Second-order bounds on the quadrupole moment Θ_xx of HAlF⁻

HAlF⁻ lies in the yz plane, with z pointing from Al to F and H on the +y side. It has Al–H = 1.74 Å, Al–F = 1.74 Å and ∠HAlF = 99°. Ĥ is the Coulomb Hamiltonian of 12 electrons (12 more are frozen) in 9 orbitals: 6a′² 7a′² 8a′² 2a″² 9a′² 10a′² of Hartree–Fock (RHF) in aug-cc-pVDZ, and the 3 virtual combinations closest to the STO-3G space. Its rounded integrals define a finite-basis problem, not the continuum one. Energies are in Eh, with totals counted from E(RHF) = −342.000 Eh. The Fock levels are 6a′ −1.317 (94% on F), 7a′ −0.454 (84% on F), 8a′ −0.405 (96% on F), 2a″ −0.398 (97% on F), 9a′ −0.251 (57% on H), 10a′ −0.053, 3a″ 0.416 (97% on Al), 11a′ 0.631 (85% on Al) and 12a′ 0.666 (73% on Al). Percentages are uncertified weights of orbitals on atoms and, below, of vectors in excitations i → a of the RHF determinant (only the largest are listed).

ψ is the lowest of 1316 ¹A′ states (in Cs), and A is the quadrupole moment Θ_xx, ½Σq(3x² − r²) over all charges q, about the centre of nuclear charge (in ea₀²). Operators are projected on these states. Enclose ⟨A⟩ in ψ with a width quadratic in the error of the trial states φ: configuration interaction truncated by excitation rank. A sharp floor under the second level may be used. Bounds are rounded outwards. Widths are taken from the printed bounds; other table entries, intermediate steps and diagnostics use unrounded values.

As exceptions, shares of the width and ratios quoted in the text come from the printed numbers. The bound s on the sine of φ's angle to ψ is rounded up.

The one-electron matrix of A has the rounded eigenvalues −1.66, −0.58, 1.07, 1.3, 1.88, 2.43, 3.44, 3.57, 7.01, and the nuclei and frozen electrons add −23.24. Filling the unrounded ones from either end with 6 pairs gives A₋ = −14.4 ≤ A ≤ A₊ = 16.1. The second ¹A′ level (77% 10a′ → 11a′), rounded down, is β = 0.418. A verified Cholesky factorization of Ĥ − β plus a rank-one term proves that only ψ lies below it (this step needs the whole matrix, and is not timed below). Let E and a be the means in φ, r = (Ĥ − E)φ, σ = ‖r‖ and f = (A − a)φ. By Temple and Eckart, the sine of φ's angle to ψ is at most s = σ/√(σ² + (β − E)²).

For x ⊥ φ, subtracting [Ĥ, |x⟩⟨φ| − |φ⟩⟨x|] from A leaves ⟨A⟩ unchanged since ψ is an eigenstate (the hypervirial theorem). In φ, the mean becomes a′ = a − 2⟨r, x⟩ and the spread ρ = ‖f − Kx‖, where K is Ĥ − E projected off φ. Splitting ψ along and across φ then puts ⟨A⟩ between a′ ∓ 2sρ + s²(A∓ − a′ ∓ 2σ‖x‖), and solving Kx ≈ f removes the term linear in s.

CISDT has E = −0.0247 and σ = 0.02599, so s = 0.02599/√(0.02599² + 0.4427²) ≈ 0.0587. It has a = 8.394, ‖f‖ = 4.118 and ⟨r, f⟩ = 5.87×10⁻⁵. On f, K has mean 0.64135 and root mean square 0.65803, so the best multiple is x = (0.64135/0.65803²) f = 1.48 f, with ρ = 4.118×√(1 − (0.64135/0.65803)²) ≈ 0.921. With x minimizing ρ among m vectors f, Kf, …:
m | ms | ρ | ‖x‖ | a′ | 2sρ | lower | upper
0 | – | 4.12 | 0 | 8.394 | 0.483 | 7.8 | 9.0
1 | 15 | 0.921 | 6.10 | 8.394 | 0.108 | 8.20 | 8.53
2 | 35 | 0.540 | 6.45 | 8.386 | 0.0633 | 8.24 | 8.48
4 | 65 | 0.274 | 6.66 | 8.386 | 0.0321 | 8.27 | 8.45
8 | 95 | 0.0693 | 6.78 | 8.387 | 0.00812 | 8.29 | 8.43
16 | 130 | 0.00256 | 6.80 | 8.387 | 0.000300 | 8.30 | 8.42
32 | 190 | 4.47×10⁻⁶ | 6.80 | 8.387 | 5.25×10⁻⁷ | 8.30 | 8.42

At m = 16 the bounds are 8.387 − 0.000300 − 0.00344×(22.79 + 0.35) and 8.387 + 0.000300 + 0.00344×(7.71 + 0.35). The two terms in ρ are then 0.50% of the width, against 80% at m = 0. The last x is 49% 9a′ → 12a′, 29% 10a′ → 11a′ and 7.5% 2a″ → 3a″, and its largest contributions to a′ − a are −0.0016 (9a′² 10a′² → 3a″² 12a′²), −0.00081 (9a′² 10a′² → 3a″² 11a′ 12a′) and −0.00060 (9a′² 10a′² → 11a′² 12a′²).

Diagonalization gives 8.38594, from which these errors are counted. Each row uses the first m within 15% of its best width, and the last column divides its width by 0.275, the distance from RHF's 8.661 to the uncertified true 8.386 (A₋ or A₊ marks a bound no better than that):
φ | dimension | σ | s | error of a | of the last a′ | width at m = 0 | m used | lower | upper | relative width
RHF | 1 | 0.183 | 0.401 | 0.28 | 0.094 | 13 | 4 | 4.0 | 10.5 | 24
CISD | 106 | 0.0439 | 0.0989 | 0.0071 | 0.0018 | 2.0 | 8 | 8.14 | 8.49 | 1.3
CISDT | 396 | 0.0260 | 0.0587 | 0.0084 | 0.0011 | 1.2 | 16 | 8.30 | 8.42 | 0.44
CISDTQ | 891 | 0.00403 | 0.00911 | 7.3×10⁻⁵ | 8.9×10⁻⁶ | 0.17 | 16 | 8.3840 | 8.3867 | 0.0098
CISDTQ5 | 1216 | 0.00137 | 0.00311 | 2.4×10⁻⁵ | 1.7×10⁻⁶ | 0.052 | 16 | 8.38570 | 8.38603 | 0.0012

From CISD to CISDTQ5, s falls 32-fold, the plain width 38-fold and the corrected one 1100-fold. The RHF value, 8.661024, is first excluded by CISD, and CISDTQ5 proves that correlation in this space lowers ⟨A⟩ by 0.27499 to 0.27533 ea₀². ⟨A⟩ is positive, as RHF is the first to prove. Of the uncertified shift, −0.275, changes of occupation (chiefly 9a′ −0.015, 10a′ −0.019, 3a″ +0.021, 11a′ +0.011 and 12a′ +0.014) supply −0.145. The other −0.130 is off-diagonal, A_pq times the density matrix, with its largest terms from 9a′–12a′ (2×2.35×(−0.0125) ≈ −0.059), 2a″–3a″ (2×0.689×(−0.0242) ≈ −0.033) and 7a′–12a′ (2×0.941×(−0.0146) ≈ −0.027).

Changing ∠HAlF from 99°, with new orbitals, CISDTQ5 gives:
∠HAlF | RHF | range | s | m | ρ | a′ | lower | upper
90° | 8.58 | [−13.7, 15.8] | 0.0032 | 16 | 0.0019 | 8.31793 | 8.31769 | 8.31802
120° | 8.66 | [−15.9, 16.6] | 0.0038 | 16 | 0.0032 | 8.35506 | 8.35469 | 8.35521
140° | 8.21 | [−17, 16.9] | 0.0051 | 16 | 0.0020 | 7.88751 | 7.88686 | 7.88777
160° | 6.84 | [−19.1, 16.5] | 0.0054 | 32 | 4.8×10⁻⁵ | 6.6003 | 6.5995 | 6.6006

So ⟨A⟩ is higher at 99° than at any other value shown.